Lower bounds from spin-reflection positivity for a C₁₁H₇ radical with two squares and one hexagon in the Pariser–Parr–Pople model

The molecule is C₁₁H₇, with the SMILES [CH2]C1=C2C3=C(C=C3)C2=CC=C1. Its 11 carbons, numbered in that order, have one π orbital each, and the 13 bonds are 1–2–…–7, 8–9–10–11, 2–11, 3–8, 4–7 and 5–8. The Hamiltonian is H = −t Σ hᵢⱼ + U Σ nᵢ↑nᵢ↓ + Σ Vᵢⱼ(nᵢ − 1)(nⱼ − 1), where hᵢⱼ = Σσ (c†ᵢσ cⱼσ + h.c.) hops along a bond. Here t = 2.4 eV and U = 11.26 eV. The geometry is idealized as flat, with bonds of 1.4 Å, regular rings and radial bonds from the rings. The last sum has each pair of atoms once. At r Å apart, Vᵢⱼ is Ohno's form U/√(1 + (Ur/14.4)²) rounded to 0.01 eV, which at the shortest distances gives 7.59 eV at 1.40 Å, 6.11 eV at 1.98 Å and 5.25 eV at 2.425 Å.

E(M) is the lowest energy of this finite lattice model with 11 π electrons and Sᶻ = M, that is, with total spin at least M. We certify these energies and the spin gap.

Bounds are rounded outwards (lower ones down, upper ones up), unless marked ≈. Differences and percentages come from the printed numbers, and errors marked < are rounded up.

Atoms 1, 3, 5, 7, 9 and 11 form one sublattice, against five in the other, and we start from half the difference, M = 1/2. Exchange particles and holes for the down spins, with a sign on one sublattice. A state becomes a 462×462 matrix W, indexed by the occupations a of six up electrons and b of six down holes. H acts as L(W) = TW + WT + D∘W, where T is the spinless hopping, ∘ multiplies entries, and D(a, b) = ½Σᵢⱼ Vᵢⱼ(aᵢ − bᵢ)(aⱼ − bⱼ) with Vᵢᵢ = 11.26 eV. Moving one electron from atom 1 to 2 costs D = 11.26 − 7.59 = 3.67 eV. The matrix V has no eigenvalue below 1.53 eV, so the cross term −a·Vb is minus a Gram matrix.

Replacing a Hermitian W by |W| can't raise that term and changes no other, so some lowest state has W₀ ⪰ 0 (Lieb). If W ≻ 0 and L(W) ⪰ eW, then E(1/2) tr(W₀W) = tr(W₀L(W)) ≥ e tr(W₀W). This matrix form of Barta's bound needs only 462×462 factorizations for 213,444 amplitudes. The Hückel levels are ±6.234, ±4.408, ±3.179, ±2.400, ±0.849 and 0 eV. W = 1 has L(W) = 2T, so the lowest six give e ≈ 2×(−17.070) = −34.140 eV. The best determinant found gives −23.22975 eV and a converged Lanczos vector −24.58628 eV. Errors below are measured from the latter, as shares of the correlation energy between the two, 1.35653 eV.

The matrix exp(−βT) is a projected spin-density-wave state, and multiplying its entries by exp(−gD), a Jastrow factor, keeps it positive (β and g are in 1/eV). With tr W² = 1 and δ = 10⁻⁷ added to the diagonal, the largest e and the Rayleigh quotient bracket E(1/2) (a dash is below −100):

β | g = 0 | g = 0.02 | g = 0.05 | g = 0.07 | g = 0.1
0.3 | [−41, −22.6] | [−27.6, −22.4] | [−26.5, −21.8] | [−26.8, −21.3] | [−27.4, −20.4]
0.5 | [–, −23.4] | [−75, −23.76] | [−28.2, −23.88] | [−25.8, −23.76] | [−26.4, −23.3]
0.7 | [–, −23.2] | [–, −23.77] | [−40, −24.21] | [−28.2, −24.28] | [−26.7, −24.10]
1.5 | [–, −22.5] | [–, −23.3] | [−69, −24.05] | [−52, −24.30] | [−42, −24.37]
3 | [–, −22.2] | [–, −23.0] | [–, −23.85] | [−88, −24.13] | [−77, −24.26]
10 | [–, −22.1] | [–, −22.9] | [–, −23.76] | [–, −24.05] | [–, −24.19]

The best lower bound here, at β = 0.5 and g = 0.07, errs by 89%, and the best upper bound, at β = 1.5 and g = 0.1, by 16%. The latter state's own lower bound is worse than that of W = 1. Lanczos vectors grown from W = 1 needn't be positive, so δ is tuned for their lower bounds.

steps | least eigenvalue of W | δ | E(1/2) ≥ | error | E(1/2) ≤ | error
4 | −0.04 | 0.1 | −29.02 | 327% | −20.284 | 317%
8 | −0.008 | 0.1 | −26.18 | 117% | −24.112 | 35%
12 | −0.003 | 0.1 | −27.31 | 201% | −24.486 | 7.4%
16 | −0.002 | 0.03 | −27.21 | 193% | −24.561 | 1.9%
24 | −4×10⁻⁴ | 0.003 | −25.11 | 39% | −24.5849 | 0.10%
32 | −7×10⁻⁵ | 3×10⁻⁴ | −24.676 | 6.6% | −24.58624 | 0.0029%
48 | −6×10⁻⁷ | 3×10⁻⁵ | −24.5947 | 0.62% | −24.58628 | <0.0008%

After 116 Lanczos steps, W's eigenvalues begin 0.894, 0.257, 0.186, 0.162 and 0.116. With δ = 10⁻⁷ it proves −24.58630 ≤ E(1/2) ≤ −24.58628 eV, in 2.4 s. Other sectors go the same way.

M | size of W | free electrons | E(M) ≥ | E(M) ≤ | E(M) − E(M − 1)
1/2 | 462 | −34.140 | −24.5863 | −24.5862 | –
3/2 | 330 | −32.442 | −23.4588 | −23.4587 | [1.1274, 1.1276]
5/2 | 165 | −27.642 | −19.7968 | −19.7967 | [3.6619, 3.6621]
7/2 | 55 | −21.284 | −14.9845 | −14.9844 | [4.8122, 4.8124]
9/2 | 11 | −12.468 | −8.8194 | −8.8193 | [6.1650, 6.1652]
11/2 | 1 | 0.000 | 0.0000 | 0.0000 | [8.8193, 8.8194]

So the ground state is a doublet, and the lowest state of higher spin is 1.1274 to 1.1276 eV above it, against 1.698 eV for free electrons.